Local energies for a lattice exciton on a strip of three triangles

The bonds ⟨ij⟩ are 1–2, 1–3, 2–3, 2–4, 3–4, 3–5, 4–5. An electron hops with amplitude −t and a hole with −t′. They have energy U on the same site and V on bonded sites. Enclose the lowest eigenvalue E₀ for
  (a) t = 2; t′ = 4; U = −4; V = −1
  (b) t = 1 on 1–3, 2–4, 3–5 and 2 elsewhere; t′ = 4 on 2–3, 3–4 and 2 elsewhere; U = −12; V = −1

Bounds are rounded outwards (lower ones down, upper ones up). Percentages come from the rounded numbers as printed.

(a) Let ψ depend on the particles' sites, in the order named. No off-diagonal element is positive, so by Perron–Frobenius some ground state is nonnegative and has every symmetry. Up to the site permutation (1 5)(2 4), the amplitudes (with their weights) are ψ₁ on [1,1] (2), ψ₂ on [1,2] (2), ψ₃ on [1,3] (2), ψ₄ on [1,4] (2), ψ₅ on [1,5] (2), ψ₆ on [2,1] (2), ψ₇ on [2,2] (2), ψ₈ on [2,3] (2), ψ₉ on [2,4] (2), ψ₁₀ on [2,5] (2), ψ₁₁ on [3,1] (2), ψ₁₂ on [3,2] (2), ψ₁₃ on [3,3] (1). The weight w counts the configurations that share an amplitude. H is symmetric for the squared norm Σ wψ², and ⟨H⟩ = Σ wψ(Hψ)/Σ wψ². On the amplitudes, H acts as
  (Hψ)₁ = −4ψ₁ − 4ψ₂ − 4ψ₃ − 2ψ₆ − 2ψ₁₁
  (Hψ)₂ = −4ψ₁ − ψ₂ − 4ψ₃ − 4ψ₄ − 2ψ₇ − 2ψ₁₂
  (Hψ)₃ = −4ψ₁ − 4ψ₂ − ψ₃ − 4ψ₄ − 4ψ₅ − 2ψ₈ − 2ψ₁₃
  (Hψ)₄ = −4ψ₂ − 4ψ₃ − 4ψ₅ − 2ψ₉ − 2ψ₁₂
  (Hψ)₅ = −4ψ₃ − 4ψ₄ − 2ψ₁₀ − 2ψ₁₁
  (Hψ)₆ = −2ψ₁ − ψ₆ − 4ψ₇ − 4ψ₈ − 2ψ₁₀ − 2ψ₁₁
  (Hψ)₇ = −2ψ₂ − 4ψ₆ − 4ψ₇ − 4ψ₈ − 6ψ₉ − 2ψ₁₂
  (Hψ)₈ = −2ψ₃ − 4ψ₆ − 4ψ₇ − 3ψ₈ − 4ψ₉ − 4ψ₁₀ − 2ψ₁₃
  (Hψ)₉ = −2ψ₄ − 6ψ₇ − 4ψ₈ − ψ₉ − 4ψ₁₀ − 2ψ₁₂
  (Hψ)₁₀ = −2ψ₅ − 2ψ₆ − 4ψ₈ − 4ψ₉ − 2ψ₁₁
  (Hψ)₁₁ = −2ψ₁ − 2ψ₅ − 2ψ₆ − 2ψ₁₀ − ψ₁₁ − 4ψ₁₂ − 4ψ₁₃
  (Hψ)₁₂ = −2ψ₂ − 2ψ₄ − 2ψ₇ − 2ψ₉ − 4ψ₁₁ − 5ψ₁₂ − 4ψ₁₃
  (Hψ)₁₃ = −4ψ₃ − 4ψ₈ − 8ψ₁₁ − 8ψ₁₂ − 4ψ₁₃
The row sums are −16, −17, −21, −16, −12, −15, −22, −23, −19, −14, −17, −21, −28, so E₀ ≥ −28 (Gershgorin).

For any positive ψ, the lowest level is a weighted average of the entry-by-entry ratios Hψ/ψ, as the overlap of ψ with that nonnegative ground state shows. So the least ratio is a lower bound (Barta), while ⟨H⟩ is an upper bound. ψ = (3, 3, 4, 3, 2, 3, 4, 4, 4, 3, 3, 4, 5) gives Hψ = (−52, −59, −66, −52, −40, −53, −82, −86, −70, −48, −61, −80, −108), with ratios of about −17.33, −19.67, −16.5, −17.33, −20, −17.67, −20.5, −21.5, −17.5, −16, −20.33, −20, −21.6. The least gives E₀ ≥ −108/5 = −21.6, and ⟨H⟩ = (−312 − 354 − 528 − 312 − 160 − 318 − 656 − 688 − 560 − 288 − 366 − 640 − 540)/(18 + 18 + 32 + 18 + 8 + 18 + 32 + 32 + 32 + 18 + 18 + 32 + 25) = −5722/301 ≤ −19.0099.

ψ = (8, 10, 11, 9, 6, 9, 14, 14, 12, 8, 11, 15, 20) gives Hψ = (−156, −180, −211, −162, −118, −175, −270, −276, −232, −156, −213, −289, −388), with ratios of about −19.5, −18, −19.18, −18, −19.67, −19.44, −19.29, −19.71, −19.33, −19.5, −19.36, −19.27, −19.4. The least gives E₀ ≥ −138/7 ≥ −19.7143, and ⟨H⟩ = (−2496 − 3600 − 4642 − 2916 − 1416 − 3150 − 7560 − 7728 − 5568 − 2496 − 4686 − 8670 − 7760)/(128 + 200 + 242 + 162 + 72 + 162 + 392 + 392 + 288 + 128 + 242 + 450 + 400) ≤ −19.2412.

Hence −19.7143 ≤ E₀ ≤ −19.2412, a gap of 3.1% of the trial energy's depth below the best unsymmetrized configuration (at −4). Numerically (uncertified) E₀ ≈ −19.2587, so the lower bound has 96% of the slack.

(b) Now
  (Hψ)₁ = −12ψ₁ − 2ψ₂ − 2ψ₃ − 2ψ₆ − ψ₁₁
  (Hψ)₂ = −2ψ₁ − ψ₂ − 4ψ₃ − 2ψ₄ − 2ψ₇ − ψ₁₂
  (Hψ)₃ = −2ψ₁ − 4ψ₂ − ψ₃ − 4ψ₄ − 2ψ₅ − 2ψ₈ − ψ₁₃
  (Hψ)₄ = −2ψ₂ − 4ψ₃ − 2ψ₅ − 2ψ₉ − ψ₁₂
  (Hψ)₅ = −2ψ₃ − 2ψ₄ − 2ψ₁₀ − ψ₁₁
  (Hψ)₆ = −2ψ₁ − ψ₆ − 2ψ₇ − 2ψ₈ − ψ₁₀ − 2ψ₁₁
  (Hψ)₇ = −2ψ₂ − 2ψ₆ − 12ψ₇ − 4ψ₈ − 3ψ₉ − 2ψ₁₂
  (Hψ)₈ = −2ψ₃ − 2ψ₆ − 4ψ₇ − 2ψ₈ − 4ψ₉ − 2ψ₁₀ − 2ψ₁₃
  (Hψ)₉ = −2ψ₄ − 3ψ₇ − 4ψ₈ − ψ₉ − 2ψ₁₀ − 2ψ₁₂
  (Hψ)₁₀ = −2ψ₅ − ψ₆ − 2ψ₈ − 2ψ₉ − 2ψ₁₁
  (Hψ)₁₁ = −ψ₁ − ψ₅ − 2ψ₆ − 2ψ₁₀ − ψ₁₁ − 2ψ₁₂ − 2ψ₁₃
  (Hψ)₁₂ = −ψ₂ − ψ₄ − 2ψ₇ − 2ψ₉ − 2ψ₁₁ − 3ψ₁₂ − 4ψ₁₃
  (Hψ)₁₃ = −2ψ₃ − 4ψ₈ − 4ψ₁₁ − 8ψ₁₂ − 12ψ₁₃
The row sums are −19, −12, −16, −11, −7, −10, −25, −18, −14, −9, −11, −15, −30, so E₀ ≥ −30.

ψ = (2, 2, 2, 1, 1, 1, 3, 2, 2, 1, 1, 2, 4) gives Hψ = (−35, −24, −28, −20, −9, −18, −60, −40, −27, −13, −20, −37, −80), with ratios −17.5, −12, −14, −20, −9, −18, −20, −20, −13.5, −13, −20, −18.5, −20. The least gives E₀ ≥ −20, and ⟨H⟩ = (−140 − 96 − 112 − 40 − 18 − 36 − 360 − 160 − 108 − 26 − 40 − 148 − 320)/(8 + 8 + 8 + 2 + 2 + 2 + 18 + 8 + 8 + 2 + 2 + 8 + 16) = −401/23 ≤ −17.4347.

ψ = (5, 4, 5, 3, 2, 4, 13, 9, 6, 3, 5, 9, 20) gives Hψ = (−91, −75, −85, −53, −27, −71, −244, −158, −111, −48, −84, −162, −378), with ratios of about −18.2, −18.75, −17, −17.67, −13.5, −17.75, −18.77, −17.56, −18.5, −16, −16.8, −18, −18.9. The least gives E₀ ≥ −189/10 = −18.9, and ⟨H⟩ = (−910 − 600 − 850 − 318 − 108 − 568 − 6344 − 2844 − 1332 − 288 − 840 − 2916 − 7560)/(50 + 32 + 50 + 18 + 8 + 32 + 338 + 162 + 72 + 18 + 50 + 162 + 400) ≤ −18.3031.

Hence −18.9 ≤ E₀ ≤ −18.3031, a gap of 9.5% of the trial energy's depth below the best unsymmetrized configuration (at −12). Numerically E₀ ≈ −18.3485, so the lower bound has 92% of the slack.